Five protons and six neutrons in the 0f7/2 shell with a delta force: bounds on the lowest I = 21/2, T = 1/2 level

Five protons and six neutrons occupy one j = 7/2 orbit, a finite basis of 16 states, as in the simplest model of ⁵¹Mn on a ⁴⁰Ca core. In MeV,
H = −2 n₀ − 1.05 n₁ − 0.48 n₂ − 0.49 n₃ − 0.23 n₄ − 0.47 n₅ − 0.12 n₆ − 0.82 n₇,
where n_J counts the pairs of angular momentum J = 0, …, 7 (isospin 1 for even J, 0 for odd). The pair energies are those of an attractive contact force, scaled and rounded. Bound E, the lowest of the three levels with total spin I = 21/2 and isospin T = 1/2.

Bounds are rounded outwards (lower ones down, upper ones up), and the certificate's collected terms down. Gaps and percentages come from the printed numbers.

⟨H⟩ depends only on the mean n_J ≥ 0, so minimizing it under any conditions that every state obeys bounds E from below. There are 11·10/2 = 55 pairs, so E ≥ 55·(−2) = −110. Written as a sum over pairs, T² fixes Y = n₀ + n₂ + n₄ + n₆ at T(T + 1)/2 + 3·11·9/8 = 75/2. Likewise I² fixes X = 2 n₁ + 6 n₂ + 12 n₃ + 20 n₄ + 30 n₅ + 42 n₆ + 56 n₇ at I(I + 1) + 11·9·j(j + 1) = 483/4 + 6237/4 = 1680. These sum rules give −58.02, at n₀ = 125/6, n₆ = 50/3 and n₇ = 35/2.

The square of the rank-k multipole operator (k = 2, …, 7) can't be negative. Recoupled into pairs, it is G_k = 11 + 2 Σ R_k(J) n_J ≥ 0, with R_k(J) = −8(−1)^J{7/2 7/2 J; 7/2 7/2 k} (a 6j symbol). The isovector one (k ≥ 1) is G′_k = 33 + 2 (Σ_(J even) − 3 Σ_(J odd)) R_k(J) n_J ≥ 0. The five holes form pairs too. In a channel of w = 2J + 1 (singlet) or 3(2J + 1) (triplet) states, reordering the operators counts h_J = n_J + w(1 − 2·11/16) ≥ 0 of them, so n₀ ≥ 9/8, n₁ ≥ 9/8, n₂ ≥ 45/8, n₃ ≥ 21/8, n₄ ≥ 81/8, n₅ ≥ 33/8, n₆ ≥ 117/8 and n₇ ≥ 45/8. The SO(5) quasi-spin Casimir gives n₀ = [(11 − v)(11 − v)/4 + t(t + 1) − 3/4]/8 at seniority v and reduced isospin t. State counting allows (v, t) = (5, 1/2), so n₀ = 9/8.

Of these 22 inequalities the minimum violates 13. Each step imposes the violated one that raises the bound most. Only the closest runners-up are named, and bounds come from the unrounded minima.
1. Imposing n₀ ≤ 9/8 gives E ≥ −29.25, at n₀ = 9/8, n₂ ≈ 22.99, n₆ ≈ 13.38 and n₇ = 35/2. In its place, G′₃ (which was −48) would give −41.14, G₇ (which was −31) would give −41.71 and G₅ (which was −34) would give −42.71.
2. Imposing n₅ ≥ 33/8 gives E ≥ −26.73, at n₀ = 9/8, n₂ ≈ 20.01, n₅ = 33/8, n₆ = 589/36 and n₇ = 107/8. In its place, n₃ ≥ 21/8 would give −27.23, G′₁ (which was −79) would give −27.46 and G₇ (which was −13) would give −27.91.
3. Imposing n₃ ≥ 21/8 gives E ≥ −24.71, at n₀ = 9/8, n₂ = 605/36, n₃ = 21/8, n₅ = 33/8, n₆ ≈ 19.57 and n₇ = 43/4. In its place, G′₁ (which was −52) would give −25.56.
4. Imposing n₄ ≥ 81/8 gives E ≥ −23.60, at n₀ = 9/8, n₂ ≈ 10.62, n₃ = 21/8, n₄ = 81/8, n₅ = 33/8, n₆ ≈ 15.63 and n₇ = 43/4. In its place, G₄ (which was −8.1) would give −23.71.
5. G′₁ = 33 − (126 n₀ − 354 n₁ + 102 n₂ − 234 n₃ + 46 n₄ − 18 n₅ − 42 n₆ + 294 n₇)/63 is −22.7 there. Imposing G′₁ ≥ 0 gives E ≥ −23.08, at n₀ = 9/8, n₁ ≈ 1.65, n₂ = 521/64, n₃ = 21/8, n₄ = 81/8, n₅ = 33/8, n₆ ≈ 18.11 and n₇ ≈ 9.10. In its place, n₁ ≥ 9/8 would give −23.25.
Now all 22 hold. For a certificate, subtract the conditions with rounded multipliers, collect terms, and give all 55 pairs the lowest coefficient:
H ≥ H − 1.46 (9/8 − n₀) − 0.4607 h₅ − 0.5174 h₃ − 0.11 h₄ − 0.0226 G′₁ − 0.6994 (Y − 75/2) − 0.008565 (X − 1680)
≥ 42.6007 − 1.1942 n₀ − 1.1942 n₁ − 1.1942 n₂ − 1.1942 n₃ − 1.1942 n₄ − 1.1942 n₅ − 1.1942 n₆ − 1.1942 n₇
≥ 42.6007 − 55·1.1942 ≥ −23.09. The unrounded certificate, which isn't printed, proves the stronger −23.08.
Leaving out one group at a time, the linear program falls to −25.41 without seniority, to −23.58 without the hole pairs and to −23.25 without the G′_k, and can spare the even-rank G_k or the odd-rank G_k.

Trial states in this sector bound E from above. The best I = 21/2, T = 1/2 vector in 9 determinants (10 ms), with n_J ≈ 1.13, 1.61, 6.53, 2.84, 11.45, 4.96, 18.40, 8.09, gives E ≤ −22.27. (A state of greatest G₂ does as well, to two decimals.) The best vector's excess of 0.82 MeV over −23.09 comes from the certificate's terms (multiplier times value in the unrounded state), led by 0.4607·0.833 for h₅ (47%), 0.0226·7.34 for G′₁ (20%), 0.11·1.32 for h₄ (18%) and 0.5174·0.216 for h₃ (14%). The other 1% is rounding.

For O of the form a†a†a† (T1) or a†a†a (T2), the three-body terms of O†O + OO† ≥ 0 cancel, which leaves 37 matrix conditions on the n_J, of size ≤ 8. Step 5 violates nine, above all T2 at rank 3/2 and isospin 1/2. That one implies 91 n₀ − 34 n₁ + 6 n₂ − 32 n₃ + 34 n₄ + 164 n₅ − 43 n₆ − 34 n₇ ≥ 0, where step 5 has −56, and this cut alone gives −22.95. With all 37, a minimum (uncertified) has n_J ≈ 1.13, 1.64, 7.49, 2.68, 10.61, 4.55, 18.27, 8.63.
conditions | E ≥ | gap | time
sum rules | −58.02 | 1902% | <1 ms
linear program | −23.08 | 43% | 2 ms
+ T1 | −23.08 | 43% | 20 ms
+ T2 | −22.74 | 25% | 40 ms
Gaps to the upper bound are shares of the 1.88 MeV spread of the pair energies. So −22.74 ≤ E ≤ −22.27 MeV, with the lower bound from the T2 row, whose own certificate isn't printed.

Nearby spins have these numbers of levels, two lower bounds and upper bound.
I | levels | linear program | + T1, T2 | E ≤
13/2 | 9 | −24.98 | −24.68 | −23.74
15/2 | 8 | −25.40 | −25.03 | −24.07
17/2 | 6 | −24.70 | −24.35 | −23.65
19/2 | 5 | −24.54 | −24.15 | −23.65
21/2 | 3 | −23.08 | −22.74 | −22.27
23/2 | 2 | −22.89 | −22.50 | −22.13
25/2 | 1 | −22.67 | −22.24 | −21.65
27/2 | 1 | −22.44 | −21.96 | −21.87
A further trial vector, of unrestricted spin, puts the lowest T = 1/2 level at or below −25.78. Run on all 14 possible spins, listed or not, the linear program leaves I = 3/2, 5/2 or 7/2 for it, the least bound among the rest being −25.73 at I = 9/2. Adding T1 and T2 proves that I = 7/2, the least bound among the rest being −25.73 at I = 9/2, where only the linear program was run.